Ground state of 17 particles with the image-screened repulsion 1/r − 1/√(r² + 1) in a 2D harmonic trap

17 identical classical particles move in 2 dimensions, each with the energy U = ρ²/2 at distance ρ from the centre. Each of the 136 pairs adds v = 1/r − 1/√(r² + 1), with r the straight-line distance. Enclose the lowest energy E₀ over all configurations.

Bounds, including the cost of any other n, are rounded outwards (lower ones down, upper ones up). Gaps come from the printed bounds.

The tangent in r² at r = 1.79 gives v ≥ 0.16442 − 0.029175r² (rounded outwards). As Σ_pairs r² ≤ 17 Σρ², each particle is left with U − 0.495975ρ² ≥ 0, and E₀ ≥ 22.3. A regular 17-gon at ρ = 1.59 has the distances 0.584, 1.149, 1.674, 2.142, 2.538, 2.847, 3.059, 3.166. Unrounded, they give v = 0.848, 0.214, 0.0845, 0.0438, 0.0274, 0.0199, 0.0162, 0.0147, with U = 1.2641, so E₀ ≤ 43.06.

The best of 600 numerical descents (2 mirror lines), with its particles grouped by ρ, and with distances and energies from the unrounded positions:
particles | ρ | azimuths φ (°) | nearest r | ΣU | Σv within
1 | 0 | – | 0.917 | 0 | 0
6 | 0.918 | 30 90 150 210 270 330 | 0.91 | 2.52968 | 2.89254
10 | 1.72 to 1.82 | 0 36 71 109 144 180 216 251 289 324 | 0.91 to 1.04 | 15.74841 | 3.21716
Pairs between rows add 2.11462 (1 with 2), 0.72745 (1 with 3), 6.75122 (2 with 3). The total, verified and rounded up, gives E₀ ≤ 33.982.

Let K(x, x′) = Σ_m K_m(ρ, ρ′) cos m(φ − φ′). If each K_m is a positive semidefinite form in a few functions of ρ, then Σ_ij K, with i = j included, is a sum of squares. Subtracting it and sharing the one-body terms among the pairs gives E₀ ≥ 136 min [v − 2K(x, x′) + W(x) + W(x′)] with W = [U − K(x, x)]/16. With functions adapted to the trial configuration above, a semidefinite program picks K at sampled positions, and the minimum is then bounded rigorously on small cells, and far out by the growth of U. Its dual, the relaxed optimum, is a pair distribution that no configuration need have. The table gives its (uncertified) particle count and mean ρ in zones cut midway between the rows above. Gaps are relative to 17a|v′(a)| = 12.9, with a = 0.914 the median nearest distance.
functions for m = 0, 1, … | relaxed optimum | lower bound | gap | seconds
3 2 1 1 | 0.32 at 0.18, 11.44 at 1.03, 5.24 at 1.79 | 28.66 | 41% | 6.6
4 2 2 2 1 1 | 1.99 at 0.32, 2.82 at 0.78, 12.19 at 1.59 | 31.14 | 22% | 5.7
5 4 3 3 2 2 1 1 1 1 | 0.38 at 0.09, 5.11 at 0.75, 11.51 at 1.68 | 33.517 | 3.6% | 6.3
7 5 5 4 4 4 3 3 2 2 2 1 1 1 | 0.99 at 0.01, 5.83 at 0.91, 10.18 at 1.76 | 33.938 | 0.34% | 8.9
9 8 7 7 6 6 5 5 4 4 4 3 3 2 2 2 1 1 1 | 1 at ≈0, 5.8 at 0.91, 10.2 at 1.76 | 33.954 | 0.22% | 13

A harmonic costs nothing on a thin ring where its own sum vanishes. On the trial's largest row, the unrounded angles give Σ_ij cos m(φ − φ′) = 0, 0.001, 0, 0.07, 0, 0.16, 0, 0.01, 0, 99.03, 0, 0.07, 0, 0.92 for m = 1 to 14. Of the best kernel's gap of 0.028 (with shares from unrounded values), 23% is the trial's Σ_ij K, led by m = 6 (7%), m = 4 (6%), m = 0 (5%) and m = 10 (3%). Passing from sampled positions to whole cells loses 42%, and the rest is pairs above the minimum.

The number n of particles with ρ < 1.3125 is 7 in the trial and 6.8 in the best kernel's relaxed optimum. Once n is fixed, pairs with two, one or no particles there can have separate minima. For n = 7 a new kernel gives 21 × 0.253129 + 70 × 0.250071 + 45 × 0.247554 ≥ 33.960. One more kernel is made for n = 0 to 6 together and one for n = 8 to 17 together (61 s in all), and each n takes the best bound from any kernel, the earlier ones included:
n | E, at least
0 to 4 | 34.153
5 | 34.078
6 | 33.999
7 | 33.960
8 | 34.032
9 | 34.113
10 to 17 | 34.192
Every ground state thus has n = 7, and any other n costs at least 0.017 more. In all, 33.960 ≤ E₀ ≤ 33.982, a gap of 0.17% against the tangent's 91%.